Zero-energy scattering off a soft barrier

(a) In three dimensions H = −∇² + V (ħ²/2m = 1), with V = 40r − 40r² for r < 1 and V = 0 beyond. The regular zero-energy solution with ℓ = 0 has the radial part 1 − a/r outside. Enclose a.
(b) The regular zero-energy solution with ℓ = 2 has the radial part r²(1 − a/r⁵) outside. The rest is as in (a).

Bounds are rounded outwards (lower ones down, upper ones up). Gaps and percentages come from the rounded numbers as printed.

(a) Write that part as f. Then f + Kf = 1, where K takes each rⁿ in Vf to (n + 3 − rⁿ⁺²)/((n + 2)(n + 3)). K is positive for the product (f, g) = ∫Vfg r²dr, and a = (1, (1 + K)⁻¹1). The Born terms are mₖ = (1, Kᵏ1).

m₀ = (1, 1) = 10 − 8 = 2. As K ≥ 0, a ≤ 2.

K1 = 10/3 − 10r³/3 + 2r⁴, so m₁ = (1, K1) = 100/3 − 80/3 − 400/21 + 80/3 − 80/9 = 340/63. Schwinger's a ≥ 2(1, g) − (g, (1 + K)g) with constant g gives a ≥ m₀²/(m₀ + m₁) = 2²/(466/63) = 126/233 > 0.5407.

m₂ = (K1, K1) = 1000/9 − 800/9 − 8000/63 + 1600/9 − 1600/27 + 400/9 − 800/9 + 520/9 − 160/13 = 36320/2457. The same step on m₀ − a = (1, K(1 + K)⁻¹1) gives a ≤ m₀ − m₁²/(m₁ + m₂) = 2 − (340/63)²/(49580/2457) = 28978/52059 < 0.5567.

So 0.5407 ≤ a ≤ 0.5567, a gap of 2.9% of a itself. Numerically (uncertified) a ≈ 0.55363. On the same scale the lower bound misses it by 2.3%, and the upper bounds 2.0000 and 0.5567 by 261% and 0.55%. The partial sums of the Born series Σ(−1)ᵏmₖ are 2.00, −3.40 and 11.4, and it diverges, since its terms have begun to grow.

(b) Write that part as r²f. Then f + Kf = 1, where K takes each rⁿ in Vf to ((n + 7)/5 − rⁿ⁺²)/((n + 2)(n + 7)). K is positive for the product (f, g) = (1/5)∫Vfg r⁶dr, and a = (1, (1 + K)⁻¹1).

m₀ = (1, 1) = 1 − 8/9 = 1/9. As K ≥ 0, a ≤ 1/9 < 0.11112.

K1 = 2/3 − 5r³/3 + 10r⁴/9, so m₁ = (1, K1) = 2/3 − 16/27 − 40/33 + 50/27 − 80/117 = 116/3861. Schwinger's a ≥ 2(1, g) − (g, (1 + K)g) with constant g gives a ≥ m₀²/(m₀ + m₁) = (1/9)²/(545/3861) = 143/1635 > 0.08746.

m₂ = (K1, K1) = 4/9 − 32/81 − 160/99 + 200/81 − 320/351 + 100/63 − 280/81 + 200/81 − 800/1377 = 1432/153153. The same step on m₀ − a = (1, K(1 + K)⁻¹1) gives a ≤ m₀ − m₁²/(m₁ + m₂) = 1/9 − (116/3861)²/(18100/459459) < 0.08820.

So 0.08746 ≤ a ≤ 0.08820, a gap of 0.84% of a itself. Numerically (uncertified) a ≈ 0.088140. On the same scale the lower bound misses it by 0.77%, and the upper bounds 0.11112 and 0.08820 by 26% and 0.068%. The partial sums of the Born series Σ(−1)ᵏmₖ are 0.111, 0.0811 and 0.0904.